The total spin of the ground state of a Heisenberg magnet on a graph of six sites and eight bonds

Site i has spin sᵢ and spin vector Sᵢ (ħ = 1). How large can the total spin of a ground state be, and how much does a larger spin cost?
  (a) H = 3S₁·S₂ + 4S₂·S₃ + 4S₂·S₄ + 4S₂·S₅ + 5S₃·S₅ + 5S₃·S₆ + 5S₄·S₅ + 5S₄·S₆, with all spins 1/2
  (b) H = S₁·S₂ + S₂·S₃ + S₂·S₄ + S₂·S₅ + S₃·S₅ + S₃·S₆ + S₄·S₅ + S₄·S₆, with all spins 1/2

Bounds are rounded outwards (lower ones down, upper ones up). Percentages come from the rounded numbers as printed.

(a) First take 3a + 3b − c, where a = (1,2)(3,5)(4,6), b = (1,2)(3,6)(4,5), c = (1,6)(2,3)(4,5) are products of singlets (↑↓ − ↓↑)/√2. Between two of them, Sᵢ·Sⱼ is −3/4 or 3/4 times the overlap if their bonds link i to j in an odd or even number of steps, and otherwise 0. So
  ⟨a|H|a⟩ = (3/4)(−3 − 5 − 5) = −39/4
  ⟨a|b⟩ = 1/2, ⟨a|H|b⟩ = (3/8)(−3 − 5 − 5 − 5 − 5) = −69/8
  ⟨a|c⟩ = −1/4, ⟨a|H|c⟩ = (−3/16)(−3 − 4 − 4 + 4 − 5 − 5 − 5 − 5) = 81/16
  ⟨b|H|b⟩ = (3/4)(−3 − 5 − 5) = −39/4
  ⟨b|c⟩ = −1/2, ⟨b|H|c⟩ = (−3/8)(−3 − 4 − 5 − 5) = 51/8
  ⟨c|H|c⟩ = (3/4)(−4 − 5) = −27/4
and ⟨H⟩ = [9·(−39/4) + 18·(−69/8) − 6·(81/16) + 9·(−39/4) − 6·(51/8) − 27/4]/[9 + 18·(1/2) − 6·(−1/4) + 9 − 6·(−1/2) + 1] = −3249/260 ≤ −12.4961.

If the spins of two groups of sites add up to p ≥ q, the scalar product of their spin vectors is at least −q(p + 1). Over all pairs of a group with total spin S, Σ Sᵢ·Sⱼ = [S(S+1) − Σ sᵢ(sᵢ+1)]/2. Two groups of sites whose spins add up to p and q have, at total spin S, a scalar product of at least [S(S+1) − p(p+1) − q(q+1)]/2. When a block's field μ equals one of its allowed values of S, S(S+1)/2 − μS is least there. A multiplet of spin 1 or more has a member with Σᵢ Sᵢᶻ ≥ 1. On it, write H as the sum of the left sides in
  2[S₁·S₂ − (S₁ + S₂)ᶻ] ≥ 2[(2 − 2·(3/4))/2 − 1] = −3/2
  S₂·(S₁ + S₃ + S₄) ≥ −(1/2)·(5/2) = −5/4
  2S₆·(S₃ + S₄) ≥ −2·(1/2)·2 = −2
  2[(S₃ + S₄)·(S₅ + S₆) − (S₃ + S₄ + S₅ + S₆)ᶻ] ≥ 2[(2 − 2·2)/2 − 1] = −4
  (S₃ + S₄)·(S₂ + S₅ + S₆) ≥ −1·(5/2) = −5/2
  2[S₂·S₃ + S₂·S₅ + S₃·S₅] ≥ 2(3/4 − 3·(3/4))/2 = −3/2
  2[S₂·S₄ + S₂·S₅ + S₄·S₅] ≥ −3/2
  2Σᵢ Sᵢᶻ ≥ 2
The shared terms add up: 2 + 1 = 3 for S₁·S₂; −2 + 2 = 0 for S₁ᶻ, S₂ᶻ, S₃ᶻ, S₄ᶻ, S₅ᶻ, S₆ᶻ; 1 + 1 + 2 = 4 for S₂·S₃, S₂·S₄; 2 + 2 + 1 = 5 for S₃·S₆, S₄·S₆; 2 + 1 + 2 = 5 for S₃·S₅, S₄·S₅; 2 + 2 = 4 for S₂·S₅. So its energy is at least −49/4 = −12.25.

Every ground state therefore has spin 0, and reaching spin 1 costs at least −49/4 + 3249/260 = 16/65 ≥ 0.2461. Numerically (uncertified) the two energies are −12.663 and −10.383, so that is 11% of the true cost.

(b) First take 3a + 3b − c, where a = (1,2)(3,5)(4,6), b = (1,2)(3,6)(4,5), c = (1,6)(2,3)(4,5). So
  ⟨a|H|a⟩ = (3/4)(−1 − 1 − 1) = −9/4
  ⟨a|b⟩ = 1/2, ⟨a|H|b⟩ = (3/8)(−1 − 1 − 1 − 1 − 1) = −15/8
  ⟨a|c⟩ = −1/4, ⟨a|H|c⟩ = (−3/16)(−1 − 1 − 1 + 1 − 1 − 1 − 1 − 1) = 9/8
  ⟨b|H|b⟩ = (3/4)(−1 − 1 − 1) = −9/4
  ⟨b|c⟩ = −1/2, ⟨b|H|c⟩ = (−3/8)(−1 − 1 − 1 − 1) = 3/2
  ⟨c|H|c⟩ = (3/4)(−1 − 1) = −3/2
and ⟨H⟩ = [9·(−9/4) + 18·(−15/8) − 6·(9/8) + 9·(−9/4) − 6·(3/2) − 3/2]/[9 + 18·(1/2) − 6·(−1/4) + 9 − 6·(−1/2) + 1] = −183/65 ≤ −2.8153.

A multiplet of spin 1 or more has a member with Σᵢ Sᵢᶻ ≥ 1. On it, write H as the sum of the left sides in
  (1/2)[S₁·S₂ − (S₁ + S₂)ᶻ] ≥ (1/2)[(2 − 2·(3/4))/2 − 1] = −3/8
  (1/2)S₂·(S₁ + S₃ + S₄) ≥ −(1/2)·(1/2)·(5/2) = −5/8
  (1/2)S₆·(S₃ + S₄) ≥ −(1/2)·(1/2)·2 = −1/2
  (1/2)[(S₃ + S₄)·(S₅ + S₆) − (S₃ + S₄ + S₅ + S₆)ᶻ] ≥ (1/2)[(2 − 2·2)/2 − 1] = −1
  (1/2)[S₂·S₃ + S₂·S₅ + S₃·S₅] ≥ (1/2)(3/4 − 3·(3/4))/2 = −3/8
  (1/2)[S₂·S₄ + S₂·S₅ + S₄·S₅] ≥ −3/8
  (1/2)Σᵢ Sᵢᶻ ≥ 1/2
Here 1/2 + 1/2 = 1 for S₁·S₂, S₂·S₃, S₂·S₄, S₃·S₆, S₄·S₆, S₃·S₅, S₄·S₅, S₂·S₅; −1/2 + 1/2 = 0 for S₁ᶻ, S₂ᶻ, S₃ᶻ, S₄ᶻ, S₅ᶻ, S₆ᶻ. So its energy is at least −11/4 = −2.75.

Every ground state therefore has spin 0, and reaching spin 1 costs at least −11/4 + 183/65 = 17/260 ≥ 0.0653. Numerically the two energies are −2.855 and −2.284, so that is 11% of the true cost.